The vorticity at which a superconducting ring nucleates in a non-uniform field

The linearized Ginzburg–Landau operator H = (−i∇ − A)² acts on the continuum ring 1/2 < r < 1, with ∂ψ/∂r = 0 at r = 1/2 and ∂ψ/∂r = −2ψ at r = 1. The field is B = 4 − 4r², in the hole too, so A_φ = 2r − r³. Which angular factor e^(imφ) has the lowest level E, and what is E?

Bounds are rounded outwards (lower ones down, upper ones up). Gaps come from the printed numbers.

The enclosed flux is Φ = 2r² − r⁴ quanta, and sector m has the potential (m − Φ)²/r². Since 0.4375 ≤ Φ ≤ 1, any m < 0 or m > 1 has a higher potential everywhere than the nearer of those two, and can't be lowest. Put r = 1/2 + ½x and call the radial function f(x). For f > 0 obeying the boundary conditions, a sector's lowest level lies within the range of Hf/f (Barta). When its numerator and denominator are expanded in x^j(1 − x)^(n − j), with n the larger degree, Hf/f is a weighted mean of the ratios of their coefficients. Numerical solutions suggest separating the sectors at 4.7.

m = 1: Hf = [−(256 + 512x + 256x²)f″ − (256 + 256x)f′ + (81 − 216x + 108x² + 120x³ − 74x⁴ − 40x⁵ + 12x⁶ + 8x⁷ + x⁸)f]/(64 + 128x + 64x²), with f′(1) = −f(1) and f′(0) = 0.
  f = 14 − 6x² + x³, f′ = −12x + 3x²,
  Hf/f = (4206 + 4656x + 3330x² + 753x³ − 1900x⁴ − 1172x⁵ + 732x⁶ + 278x⁷ − 98x⁸ − 36x⁹ + 2x¹⁰ + x¹¹)/(896 + 1792x + 512x² − 704x³ − 256x⁴ + 64x⁵).
The ratios are 4206/896 ≈ 4.694, 50922/11648 ≈ 4.372, 281220/67712 ≈ 4.153, 934233/232384 ≈ 4.020, 2070704/523264 ≈ 3.957, 3207264/811840 ≈ 3.951, 3532032/885632 ≈ 3.988, 2757888/679232 ≈ 4.060, 1492992/358784 ≈ 4.161, 532992/124224 ≈ 4.291, 112896/25344 ≈ 4.455, 10752/2304 ≈ 4.667, all below 4.7.

m = 0: Hf = [−(256 + 256x)f″ − 256f′ + (49 + 119x + 53x² − 61x³ − 45x⁴ + 5x⁵ + 7x⁶ + x⁷)f]/(64 + 64x).
  f = 16 − 9x² + 4x³ − x⁴, f′ = −18x + 12x² − 4x³,
  Hf/f = (5392 + 4976x − 5737x² + 2245x³ − 770x⁴ + 722x⁵ + 220x⁶ − 148x⁷ + 2x⁸ + 14x⁹ − 3x¹⁰ − x¹¹)/(1024 + 1024x − 576x² − 320x³ + 192x⁴ − 64x⁵).
The ratios are 5392/1024 ≈ 5.27, 64288/12288 ≈ 5.23, 340583/65984 ≈ 5.16, 1064212/209536 ≈ 5.08, 2187138/437696 ≈ 5.00, 3112348/632064 ≈ 4.92, 3136296/644288 ≈ 4.87, 2243440/463744 ≈ 4.84, 1119712/230976 ≈ 4.85, 372800/75776 ≈ 4.92, 74880/14720 ≈ 5.09, 6912/1280 ≈ 5.40, all above 4.7.

So the ground state has m = 1. Polynomials fitted to flatten Hf/f about the numerical energies, checked exactly, for it and for m = 0, which lies about 0.834 higher:
degree | E ≥ | E ≤ | m = 0 level ≥ | ≤ | E's gap/splitting | seconds
3 | 4.03 | 4.79 | 4.66 | 5.18 | 0.91 | 0.01
4 | 4.10 | 4.34 | 4.991 | 5.079 | 0.29 | 0.009
6 | 4.2021 | 4.2108 | 5.0376 | 5.0425 | 0.010 | 0.02
8 | 4.20602 | 4.20652 | 5.04005 | 5.04025 | 6.0e-4 | 0.02
11 | 4.2062635 | 4.2062681 | 5.0401548 | 5.0401563 | 5.5e-6 | 0.05

The candidate sectors' lowest levels are about 5.040 (m = 0) and 4.206 (m = 1).

The lowest sector as B is scaled:
factor | m | lower | upper
0.3 | 0 | 4.0675 | 4.0676
0.55 | 0 | 4.2947 | 4.2948
0.85 | 1 | 4.3378 | 4.3379
1 | 1 | 4.2062 | 4.2063
1.1 | 1 | 4.1451 | 4.1452
So E is lower at factor 1 than at 0.85, although the field is stronger.